Zero-point isotope shift between ²⁰⁶Pb³¹P and ²⁰⁸Pb³¹P

The ²Π state of ²⁰⁶Pb³¹P, not rotating and with electron spin ignored, is modelled in cm⁻¹ on the whole line by

H = −1.408721 d²/dx² + V, V = 22690y² + 2200y³ − 500y⁴ − 1700y⁵, y = 1 − e⁻ˣ < 1.

Here x = 1.5(r − 2.442) for a bond length r in Å, and the reduced mass 26.92489 u gives the kinetic coefficient K = 1.408721. V was fitted to CCSD(T)/def2-TZVPP energies from 2.21 to 2.75 Å (rms error 0.6 cm⁻¹ about its unrounded minimum) and made to keep a single well outside that range; the rounded numbers define H.

For ²⁰⁸Pb³¹P (reduced mass 26.95881 u) V is the same and K = 1.406949. With E(K) the lowest eigenvalue, bound Δ = E(1.408721) − E(1.406949), and the rms spread of r in ²⁰⁶Pb³¹P. All claims are about this model, not about experiment.

Bounds, including derived ones and any figure marked "at least", are rounded outwards (lower ones down, upper ones up). Percentages of Δ come from the printed bounds, and ⟨V⟩ is the printed upper bound less the kinetic energy.

Sturm's theorem gives V ≥ 21503(y + 0.0005)² − 0.11, a Morse curve, so at each K used below

E(K) ≥ 1.0005√(21503K) − K/4 − 0.11.

This is 173.67 for ²⁰⁶Pb³¹P and 173.56 for ²⁰⁸Pb³¹P. The state exp(−px − be⁻ˣ) has kinetic energy Kp/2. For ²⁰⁶Pb³¹P, p = 126.37 and b = 126.8 give 89.01004 and ⟨V⟩ ≈ 89.42645, so E ≤ 178.43649, with energy variance 1.703. For ²⁰⁸Pb³¹P, p = 126.57 and b = 127 give 89.03877 and ⟨V⟩ ≈ 89.28570, so E ≤ 178.32447, with energy variance 1.752. From V ≥ 21500(y + 0.001)² − 1, the next levels are at least 518.4 and 518.1. Temple's inequality subtracts 1.703/339.96 and 1.752/339.78, leaving the lower bounds 178.43147 and 178.31930.

Subtracting gives −4.7 ≤ Δ ≤ 4.9 with the Morse bound, which does not even fix the sign. But H is linear in K, so E(K) is concave, and the slope Δ/0.001772 lies between those of chords reaching a distance h further out on either side, to fictitious masses. Errors in E are then multiplied by 0.001772/h, while curvature costs more as h grows. With h = 0.7, the Morse formula gives E(2.108721) ≥ 212.41 and E(0.706949) ≥ 123.06, so

(212.41 − 178.43649)/0.7 ≤ Δ/0.001772 ≤ (178.32447 − 123.06)/0.7, or 0.086 ≤ Δ ≤ 0.140.

The table repeats this with three grades of bound on E, each also calculated at the fictitious masses. The last multiplies the trial state by a sextic in y (5 ms per mass), which gives [178.4348984, 178.4348985] and [178.3228576, 178.3228577] for the two real ones.

Δ from | Morse | Temple | Temple, 7 functions
subtraction | [−4.7, 4.9] | [0.107, 0.118] | [0.1120407, 0.1120409]
h = 0.7 | [0.086, 0.140] | [0.100, 0.132] | [0.100, 0.132]
h = 0.2 | [0.063, 0.156] | [0.1082, 0.1165] | [0.1082, 0.1164]
h = 0.06 | [−0.04, 0.26] | [0.1106, 0.1135] | [0.1108, 0.1134]
h = 0.01 | [−0.8, 1.0] | [0.1109, 0.1132] | [0.11180, 0.11228]
h = 0.003 | [−2.8, 3.0] | [0.1089, 0.1151] | [0.11194, 0.11214]

With the Morse bound, chords at h = 0.7 narrow the width from 8570% of Δ to 48%. With Temple's, chords at h = 0.01 narrow the width from 9.8% of Δ to 2.1%. With 7 functions, subtraction (0.00018% of Δ) beats the best chords (0.18%, at h = 0.003). The table's best ends give 0.1120407 ≤ Δ ≤ 0.1120409 cm⁻¹. The harmonic rule √22690·(√1.408721 − √1.406949) = 0.11247995 is too high by at least 0.00043; less the Morse term 0.001772/4 it is 0.11203695, too low by at least 3.7×10⁻⁶.

The slope dE/dK is ⟨−d²/dx²⟩. Chords to K = 1.408721 ± 0.001, with 11 functions, put it between 63.197 and 63.22, so Heisenberg's inequality gives Var x ≥ 1/(4·63.22). In the other direction, the sum rule Σₙ(Eₙ − E₀)|x₀ₙ|² = 1.408721 gives Var x ≤ 1.408721/(E₁ − E₀). From V ≥ 21600(y + 0.003)² − 4, E₂ ≥ 861, and Lehmann's method with 10 functions proves E₁ − E₀ ≥ 355.015. Dividing by the scale 1.5 Å⁻¹, the rms spread of r in ²⁰⁶Pb³¹P lies in [4.1922, 4.1996] pm. A grid solution has 4.1961 pm, with 0.33% of the sum rule beyond n = 1 (both uncertified). The harmonic value 4.18448 pm is too low by at least 0.0077 pm.

Gaps and ratios use the printed bounds unless stated. Intermediate decimals and uncertified values are each rounded from full precision.